Bound states of a waveguide junction with three leads

↑ · · A ·
B C D E F
· G H · ↓
· ↓ · · ·

The lettered columns are 2, 2, 3, 2 and 3 wide, and the rows, from the top, 3, 3 and 3 high. Each arrow continues its row or column to infinity. With hard walls, bound the eigenvalues λₙ of −∇² below the continuum.

Bounds are rounded outwards (lower ones down, upper ones up). Gaps and binding energies come from the printed numbers.

The leads are 2 and 3 wide, so the continuum's edge is π²/9 = 1.096623. Hersch's method gives each shared border its own number p, and adds p∫ψ² over that border to the energy on one side and −p∫ψ² on the other, which changes nothing in total. Each piece then separates into intervals with these Robin coefficients at their ends (∞ at walls), and λ₁ is at least the lowest piece's level. The table gives each interval's two coefficients and its ground state, with rounded constants and coordinates measured within the piece, and adds up the exact levels, each rounded down.

piece | x ends: ground state | y ends: ground state | level ≥
A | (∞, ∞): sin(πx/2) | (−1.39, ∞): sinh(1.39(3−y)) | 2.467 − 1.931 = 0.536
B | (∞, −0.64): sinh(0.471x) | (∞, 1.39): sin(0.862y) | −0.223 + 0.743 = 0.520
C | (0.64, −0.13): sin(0.356x + 0.51) | (0.2, ∞): sin(0.627(3−y)) | 0.127 + 0.392 = 0.519
D | (0.13, 0.46): cos(0.394x − 0.32) | (0.15, ∞): sin(0.605(3−y)) | 0.155 + 0.365 = 0.520
E | (−0.46, 0.41): cosh(0.470(2−x) + 1.3) | (∞, 1.39): sin(0.862y) | −0.221 + 0.743 = 0.522
F | (−0.41, ∞): sinh(0.283(3−x)) | (0.76, ∞): sin(0.781(3−y)) | −0.081 + 0.609 = 0.528
G | (∞, −0.14): sin(0.685x) | (1.39, −0.2): sin(0.231y + 0.16) | 0.468 + 0.053 = 0.521
H | (0.14, ∞): sin(0.600(3−x)) | (∞, −0.15): sin(0.405y) | 0.360 + 0.164 = 0.524

The leads at B and G, with p = −1.39, have π²/4 − 1.39² ≥ 0.535 and the lead at F, with p = −0.76, has π²/9 − 0.76² ≥ 0.519. So λ₁ ≥ 0.519.

Cutting off a lead 1.5 widths down with a Robin wall of coefficient κ leaves a tail that costs at least its threshold minus κ². So λₙ is at least the smaller of that and the cut region's n-th level, which finite elements bound by Lehmann–Goerisch. The same functions, with tails that decay at the rate κ, give upper bounds. Binding is the edge minus the upper bound.

n | widest lead's κ | lower | upper | binding/edge | gap/binding
1 | 0.723 | 0.573732 | 0.573738 | 47.7% | 0.0011%
2 | 0.3555 | 0.970109 | 0.970135 | 11.5% | 0.021%

Neumann cuts at the arrows' tails (Robin ones in narrower leads) leave level 3 at or above 1.263, so exactly two levels lie below the edge. The maps give the trial probabilities in percent (uncertified), with the sign of ψ, or ± where both signs matter.

n = 1, with under 1% in the leads:
 ·  ·  · <1  ·
 1 19 37  3 <1
 · 13 27  ·  ·

n = 2, with 16% in the leads:
  ·   ·   ·  +1   ·
 −1  −2  +6 +29 +41
  ·  −2  −2   ·   ·